An infinite trigonal-prismatic (1H) layer of CdF₂, with a cell of 5.9 bohr and model ions

The sheet has two axes of 5.9 bohr at 120°, and each cell holds Cd at (0, 0, 0) and F at (1/3, 2/3, 2.5), (1/3, 2/3, −2.5), given as two fractions of those axes and a height z in bohr. The atoms are clamped model ions, with Z = 2, r_c = 1 for Cd, and Z = 7, r_c = 0.49 for F. They repel as point charges, and attract an electron by −Z[erf(2r/r_c + 2) + erf(2r/r_c − 2)]/2r. Electrons, N = 16 per cell, move in all of three-dimensional space with kinetic energy p²/2 and repulsion 1/r (atomic units). Bound the ground-state energy per cell, e, in the limit of large periodic supercells.

Bounds are rounded outwards (lower ones down, upper ones up). Gaps and percentages come from the printed numbers.

From below. Replace the repulsion by erf(r/s)/r with s = 1.1, which is smaller and has a positive Fourier transform. Its energy then lies above its tangent at any reference charge (Onsager). Neutralize each ion by Gaussian clouds ∝ exp(−r²/w²), with the charges Cd 2 (w = 2.8); F 7 (w = 1.2). The electrons become independent, and a cloud of charge q adds q erf(r/√(w² + s²))/r to its ion's potential, which makes it short-ranged:

r | 0.3 | 0.7 | 1 | 2 | 3
Cd | 0.59 | 0.17 | −0.28 | −0.34 | −0.11
F | 1.6 | −4.3 | −2.7 | −0.29 | −0.021

The constants per cell are −N/(s√π) = −8.206 for the electrons' self-energy, −27.889 for the clouds', and 1.405 from the leftover repulsions Σqq′ erfc(d/√(w² + w′² + s²))/d between sites at distance d. They come from these pairs, at unrounded d:

pair | d | number per cell | energy
Cd–F | 4.225 | 6 | 1.293
F–F | 5.000 | 1 | 0.005
Cd–Cd | 5.900 | 3 | 0.086
F–F | 5.900 | 6 | 0.002
Cd–F | 7.257 | 6 | 0.018
others | – | – | 0.001

Neumann walls can only lower the levels, so cut space at a centred slab of thickness 13. Outside it the potential exceeds −0.0017, so nothing there lies below the Fermi level, −0.230. Each screened ion's potential is negative from the walls on, so adding its mirror images lowers the potential inside and makes it periodic. Those bands are certified with 3887 cosine and plane waves, where a Schur complement for the others costs 0.032, and on 49 k-points, where concavity in k costs 0.082. With both allowances they sum to at least −9.362, and the occupied ones, with all but the farthest waves' part of that complement, are:

band | parity | near k = 0 | sampled range | electrons | energy
1 | even in z | −1.462 | −1.462 to −1.459 | 2 | −2.919
2 | odd in z | −1.457 | −1.457 to −1.454 | 2 | −2.910
3 | even in z | −0.375 | −0.375 to −0.343 | 2 | −0.715
4 | even in z | −0.247 | −0.328 to −0.247 | 2 | −0.625
5 | odd in z | −0.250 | −0.314 to −0.250 | 2 | −0.586
6 | even in z | −0.247 | −0.308 to −0.247 | 2 | −0.547
7 | odd in z | −0.231 | −0.278 to −0.231 | 2 | −0.506
8 | odd in z | −0.231 | −0.241 to −0.230 | 2 | −0.469
The energies total −9.277. Concavity, the farthest waves and rounding take off another 0.085.

From above. Take Bloch orbitals that vanish on the walls (3724 waves, periodic parts frozen around each of 16 k-points). Confining the electric field to the slab can only raise its energy (Thomson), which bounds the electrostatics by an Ewald sum over mirror images, whose cores only repel. The freezing damps exchange at separation r by no more than a factor 1 − (r/11)², and what lies beyond is negative and dropped.

trial state | kinetic | ions and Hartree ≤ | exchange ≤ | e ≤ | time
unpolarized | 15.748 | −46.131 | −6.549 | −36.93 | 38 s

The lower bound depends on the clouds as follows, each with its own s. The sums list the three constants in the order above, and gaps are relative to the trial state's exchange energy.

clouds | s | constants + bands | e ≥ | gap to −36.93, over 6.549 | time
points (w = 0) | 1.6 | −5.642 − 35.967 + 0.004 − 7.143 | −48.75 | 180% | 38 s
Cd 2 (w = 2.8); F 7 (w = 1.2) | 1.1 | −8.206 − 27.889 + 1.405 − 9.362 | −44.06 | 109% | 36 s
Cd 1 (w = 2.7) + 1 (w = 2.9); F 7 (w = 1.2) | 1.1 | −8.206 − 27.889 + 1.409 − 9.367 | −44.06 | 109% | 39 s

At fixed clouds, s trades two losses, measured here in the best trial state: the dropped repulsion erfc(r/s)/r, mirror images included, and the energy of the density's fluctuations about its mean.

s | dropped repulsion | fluctuations | constants + bands | e ≥
0.5 | 0.669 | 12.1 | −18.054 − 31.818 + 1.138 − 3.170 | −51.91
0.77 | 1.59 | 6.29 | −11.723 − 30.229 + 1.231 − 4.751 | −45.48
1.1 | 3.15 | 3.45 | −8.206 − 27.889 + 1.405 − 9.362 | −44.06
1.4 | 4.82 | 2.23 | −6.448 − 25.669 + 1.628 − 14.723 | −45.22
1.7 | 6.61 | 1.54 | −5.310 − 23.541 + 1.931 − 20.233 | −47.16

The walls can also be moved in. The spreads are the electrons' uncertified rms z.

slab | potential outside ≥ | e ≥ (Neumann) | spread | e ≤ (Dirichlet) | spread
10 | −0.093 | −44.20 | 2.60 | −36.69 | 2.50
11 | −0.026 | −44.10 | 2.58 | −36.85 | 2.53
13 | −0.0017 | −44.06 | 2.57 | −36.93 | 2.57

So −44.06 ≤ e ≤ −36.93, a gap of 0.446 per electron. Per cell it is 109% of the trial exchange energy and 19% of the upper bound's size. Narrowing the slab to 10 costs 0.14 below and 0.24 above. At s = 1.1 the two losses make up 44.2% and 48.4% of the gap, and the band sum's allowances 1.6%, which leaves 5.8% for the rest.